Bounds on the barrier to linearity of triplet nitroxyl

HNO lies in the yz plane, with z pointing from N to O and H on the +y side. The geometries, and the symmetries whose lowest states are wanted, are (each labelled in its own group):
∠HNO | N–H | N–O | state | configuration
120° | 1.04 Å | 1.22 Å | ³A″ in Cs | 3a′² 4a′² 5a′² 1a″² 6a′² 7a′¹ 2a″¹
150° | 1.02 Å | 1.21 Å | ³A″ in Cs | 3a′² 4a′² 5a′² 1a″² 6a′² 7a′¹ 2a″¹
180° | 1.00 Å | 1.22 Å | ³A₂ in C₂v | 3σ² 4σ² 5σ² 1π⁴ 2π²

At each geometry Ĥ is the Coulomb Hamiltonian of 12 electrons (4 more are frozen) in 9 orbitals: the highest occupied orbitals of restricted Hartree–Fock in cc-pVTZ, and the virtual combinations that complete the STO-3G space by largest overlap. Its rounded integrals define a finite-basis problem, not the continuum one. Bound the energy differences, in mEh, from k Lanczos steps on each Hartree–Fock (HF) determinant. Bounds are rounded outwards. Widths are taken from the printed bounds; other table entries, intermediate steps and diagnostics use unrounded values.

As exceptions, Ritz differences, bounds on differences and percentages based on them come from bounds that are already rounded. The percentage after “at least” is rounded down.

Count each spectrum from its own HF energy (−129.824 Eh at 120°), so that the first Lanczos element is a₁ = 0. Later diagonal elements are a_k, and off-diagonal ones b_k. β is the second level rounded down, proved by an untimed Cholesky factorization of the whole matrix with its lowest state lifted. Percentages are the largest uncertified weights of excitations.
∠HNO | HF energy | states | second level | β | largest part of b₁² | b₁ | a₂ | b₂
120° | 0 | 1722 | 67% 6a′ → 7a′ | 107 | 9.4% 5a′ 6a′ → 7a′ 9a′ | 415.19 | 2251.97 | 881.57
150° | 20.14547 | 1722 | 60% 6a′ → 7a′ | 140 | 8.4% 5a′ 1a″ → 2a″ 9a′ | 433.51 | 2298.26 | 913.68
180° | 43.79889 | 864 | 97% 1π → 2π | 145 | 16% 5σ 1π → 2π 7σ | 427.83 | 2256.03 | 911.19

The lowest Ritz value U is an upper bound, and Temple's U − σ²/(β − U) a lower one. Lehmann's, the best from the same moments, is the lowest level after adding the diagonal element that makes β an eigenvalue. Take k = 2. At 120°, U = 2251.97/2 − √(2251.97²/4 + 415.19²) ≈ −74.11, with the residual σ = 881.57×74.11/√(415.19² + 74.11²) = 154.91, so Temple gives −74.11 − 154.91²/181.11 ≈ −206.7. Lehmann's extra element is 107 + 881.57²/(2251.97 − 107 + 415.19²/107) = 313.9, which gives −190.9. At 180°, U = 2256.03/2 − √(2256.03²/4 + 427.83²) ≈ −78.41, with the residual σ = 911.19×78.41/√(427.83² + 78.41²) = 164.26, so Temple gives −78.41 − 164.26²/223.41 ≈ −199.2. Lehmann's extra element is 145 + 911.19²/(2256.03 − 145 + 427.83²/145) = 391.1, which gives −183.9.

To enclose the difference between 180° and 120° (uncertified, 42.91), start from that of the HF energies, add a bound on the first one's correlation energy, and subtract the opposite bound on the second's. The correlation energies shown use Lehmann's bound:
k | ms | correlation, 120° | correlation, 180° | Ritz difference (no bound) | Temple | Lehmann | width/difference
1 | 4 | [−1611.1, 0] | [−1262.4, 0] | 43.8 | [−1218.7, 1654.9] | [−1218.7, 1654.9] | 67
2 | 7 | [−190.9, −74.1] | [−183.9, −78.4] | 39.5 | [−81.4, 172.1] | [−66.1, 156.3] | 5.2
3 | 10 | [−112.7, −83.5] | [−115.4, −89.2] | 38.10 | [1.4, 78.6] | [11.8, 67.3] | 1.3
4 | 14 | [−98.9, −86.8] | [−100.7, −92.4] | 38.20 | [25.1, 61.0] | [29.8, 50.3] | 0.48
6 | 20 | [−94.7, −90.6] | [−95.6, −93.8] | 40.60 | [36.7, 59.1] | [38.7, 44.7] | 0.14
8 | 26 | [−93.9, −92.6] | [−94.60, −94.26] | 42.14 | [41.36, 48.04] | [41.79, 43.44] | 0.038
10 | 32 | [−93.60, −93.24] | [−94.445, −94.367] | 42.67 | [42.465, 44.742] | [42.593, 43.032] | 0.010
12 | 39 | [−93.531, −93.437] | [−94.408, −94.391] | 42.84 | [42.807, 43.316] | [42.827, 42.939] | 0.0026

Against the uncertified −93.50 and −94.40, the printed upper bounds at k = 4 are off by 6.7 and 2, which cancel to 4.7 in their difference. In the enclosure they add, along with Lehmann's 5.4 and 6.3, to 20.4 before its own rounding. The first row to prove that 180° lies above 120° is k = 3. Correlation within this space lowers the difference by at least 1.9%.

∠HNO | largest weights (uncertified) | correlation, k = 12 | above 120° | kJ/mol | CCSD(T), kJ/mol
120° | 91% ROHF and 2.2% 1a″ 6a′ → 7a′ 2a″ | [−93.531, −93.437] | 0 | 0 | 0
150° | 94% ROHF and 1.5% 1a″ 6a′ → 7a′ 2a″ | [−94.069, −94.045] | [19.513, 19.632] | [51.23, 51.55] | 43.3
180° | 94% ROHF and 1.6% 1π² → 2π² | [−94.408, −94.391] | [42.827, 42.939] | [112.44, 112.74] | 97.1

No other symmetry of the same spin in this space falls below these bounds. So in this model any path from 120° through the 180° geometry climbs at least 112.44 kJ/mol; other paths are not bounded. The last column, uncertified, correlates the valence electrons in all of cc-pVTZ. It puts 180° 14% below the middle of its interval, an effect of the small space that the bounds do not cover.